Electrons at fillings 2/9, 2/5 and 5/7 of the lowest Landau level, near a weaker dielectric

Spin-polarized electrons on the infinite plane are confined to the lowest Landau level, with ν particles per flux quantum. Lengths are in magnetic lengths ℓ, and energies in e²/ℓ. A half-space with 0.25 times the host's permittivity begins at distance 0.3, which gives each unit charge an image 0.6. The pair potential is v(r) = 1/r + 0.6/√(r² + 0.36), with transform v̂(k) = 2π(1 + 0.6 exp(−0.6k))/k. We bound ε, the least interaction energy per particle less the uniform mean field, in this projected model.

Bounds are rounded outwards: lower ones and their terms down, and upper ones (the trial states' energies) up. Gaps and percentages come from the printed numbers.

The guiding centres Rⱼ have a structure factor s = ⟨|Σⱼ exp(ik·Rⱼ)|²⟩/N ≥ 0, averaged over angles and without the mean density's peak. Write x = k² and [f] = ∫s f exp(−x/2) dx. A particle has on average aₘ = 2ν − 2(−1)ᵐ + [Lₘ] ≥ 0 partners of relative angular momentum m, with Laguerre's Lₘ(x). The statistics make aₘ = 0 for even m. Pairs of holes can't be negative in number either, so aₘ ≥ 8 − 4/ν for odd m. With U = v̂/(4π), ε = ε₀ + [U]/2, where ε₀ = −½∫U exp(−x/2) dx = −0.87357, rounded down. Since s ≥ 0, any W ≤ U has [W] ≤ [U]. A certificate is a W whose moment the constraints bound from below. Interval arithmetic proves each inequality for all x > 0.

Those are the pair constraints. For three-fermion operators O, ⟨O†O + OO†⟩ ≥ 0 gives matrix conditions on the same unknowns. T2 is for a pair with odd m and a hole with angular momentum j about it, up to some m + j. Its diagonal is aₘ/4 + [ψ] ≥ 1, where ψ = 2(i!/(i + l)!) xˡ Lᵢ⁽ˡ⁾(x)² exp(−x/2), i = min(m, j) and l = |m − j|. T1 is for three particles, up to some total angular momentum, and starts with 3a₁ + a₃ ≥ 16 − 16/(3ν).

ν = 2/9.
W = 0.642L₀ + 0.151L₁ + 0.044L₂ + 0.013L₃ = 0.85 − 0.278x + 0.083x²/2 − 0.013x³/6 ≤ U

x | 0.5 | 1 | 1.9 | 4 | 7.7 | 10 | 15
U | 0.9847 | 0.6646 | 0.4579 | 0.2952 | 0.2006 | 0.1723 | 0.1367
W | 0.7211 | 0.6113 | 0.4568 | 0.2633 | 0.1808 | 0.0533 | −1.295

So [W] = 1.044 − 1.7ν + 0.151a₁ + 0.013a₃, and ε ≥ −0.87357 + 0.33311 = −0.54046.

ν = 2/5.
W = 0.578L₀ + 0.1109L₁ + 0.0283L₂ + 0.0073L₃ = 0.7245 − 0.1894x + 0.0502x²/2 − 0.0073x³/6 ≤ U

x | 0.5 | 1 | 2 | 2.8 | 4 | 7.2 | 10 | 15
U | 0.9847 | 0.6646 | 0.4444 | 0.3645 | 0.2952 | 0.2087 | 0.1723 | 0.1367
W | 0.6359 | 0.5590 | 0.4364 | 0.3643 | 0.2906 | 0.2079 | 0.1238 | −0.5753

So [W] ≥ 0.4160 + 0.089a₁ + 0.0073(3a₁ + a₃ − 8/3), and ε ≥ −0.8736 + 0.2080 = −0.6656.

ν = 5/7.
W = 0.6348L₀ + 0.1432L₁ + 0.0446L₂ + 0.0136L₃ + 0.0033L₄ + 0.0005L₅ = 0.84 − 0.2889x + 0.1102x²/2 − 0.0318x³/6 + 0.0058x⁴/24 − 0.0005x⁵/120 ≤ U

x | 0.5 | 1 | 2.2 | 4 | 7.8 | 10 | 15 | 20.1
U | 0.9847 | 0.6646 | 0.4202 | 0.2952 | 0.1991 | 0.1723 | 0.1367 | 0.1161
W | 0.7087 | 0.6011 | 0.4201 | 0.2844 | 0.1980 | 0.1610 | 0.0868 | 0.0307

So [W] = 0.22832 + 0.1432(a₁ − 12/5) + 0.0136(a₃ − 12/5) + 0.0005(a₅ − 12/5), and ε ≥ −0.87357 + 0.11416 = −0.75941.

Upper bounds come from Hartree–Fock states. Uniform occupation gives νε₀, and each density wave adds its direct energy less its exchange.

State | ν = 2/9 | ν = 2/5 | ν = 5/7
uniform occupation | −0.1941 | −0.349 | −0.6239
stripes | −0.4448 (period 4.9) | −0.569 (period 4.2) | −0.7223 (period 4.5)
triangular Wigner crystal | −0.5013 | −0.600 | −0.7421 (of holes)
triangular crystal of 2-particle bubbles | −0.3965 | −0.568 | −0.7127 (of holes)

Optimized lower bounds follow, first from the pair constraints up to a given m, and last with one group of them left out.

Constraints | ν = 2/9 | ν = 2/5 | ν = 5/7 | Time
s ≥ 0 alone | −0.8736 | −0.874 | −0.8736 | –
m ≤ 1 | −0.5755 | −0.677 | −0.7695 | 0.07 s
m ≤ 3 | −0.5378 | −0.671 | −0.7600 | 0.07 s
m ≤ 5 | −0.5304 | −0.668 | −0.7594 | 0.07 s
m ≤ 7 | −0.5299 | −0.668 | −0.7591 | 0.08 s
m ≤ 11 | −0.5296 | −0.667 | −0.7590 | 0.09 s
m ≤ 15 | −0.5293 | −0.667 | −0.7589 | 0.1 s
m ≤ 19 | −0.5291 | −0.667 | −0.7588 | 0.1 s
pairs and T1 to 15 | −0.5291 | −0.664 | −0.7588 | 0.2 s
pairs and T2 to 4 | −0.5291 | −0.667 | −0.7588 | 0.1 s
pairs and T2 to 10 | −0.5282 | −0.655 | −0.7563 | 0.3 s
pairs and T1 to 15 and T2 to 16 | −0.5251 | −0.652 | −0.7548 | 1.0 s
m ≤ 19 without the statistics' zeros | −0.5294 | −0.671 | −0.7592 | –
m ≤ 19 without aₘ ≥ 0 | −0.6349 | −0.690 | −0.7588 | –
m ≤ 19 without hole pairs | – | – | −0.7859 | –

With gaps relative to the best trial state's gain over uniform occupation:
At ν = 2/9, −0.5251 ≤ ε ≤ −0.5013 (7.7%); T1 and T2 close 14% of the gap that pairs leave.
At ν = 2/5, −0.652 ≤ ε ≤ −0.600 (21%); T1 and T2 close 22% of the gap that pairs leave.
At ν = 5/7, −0.7548 ≤ ε ≤ −0.7421 (11%); T1 and T2 close 24% of the gap that pairs leave.

The first amplitudes at the relaxations' optima are uncertified, and 0 means under 0.0005.

m | 1 | 3 | 5 | 7
pseudopotential Vₘ | 0.693 | 0.440 | 0.348 | 0.296
ν = 2/9: aₘ with pair constraints | 0 | 0 | 0 | 3.39
with T1 and T2 | 0 | 0 | 1.17 | 0.85
in the best trial state | 0.03 | 0.31 | 1.03 | 1.64
ν = 2/5: aₘ with pair constraints | 0 | 2.04 | 4.31 | 0.16
with T1 and T2 | 0.06 | 2.97 | 1.78 | 0.77
in the best trial state | 0.58 | 2.01 | 2.11 | 1.28
ν = 5/7: aₘ with pair constraints | 2.40 | 2.40 | 3.49 | 3.83
with T1 and T2 | 2.40 | 2.63 | 3.39 | 2.88
in the best trial state | 2.45 | 2.76 | 3.12 | 3.10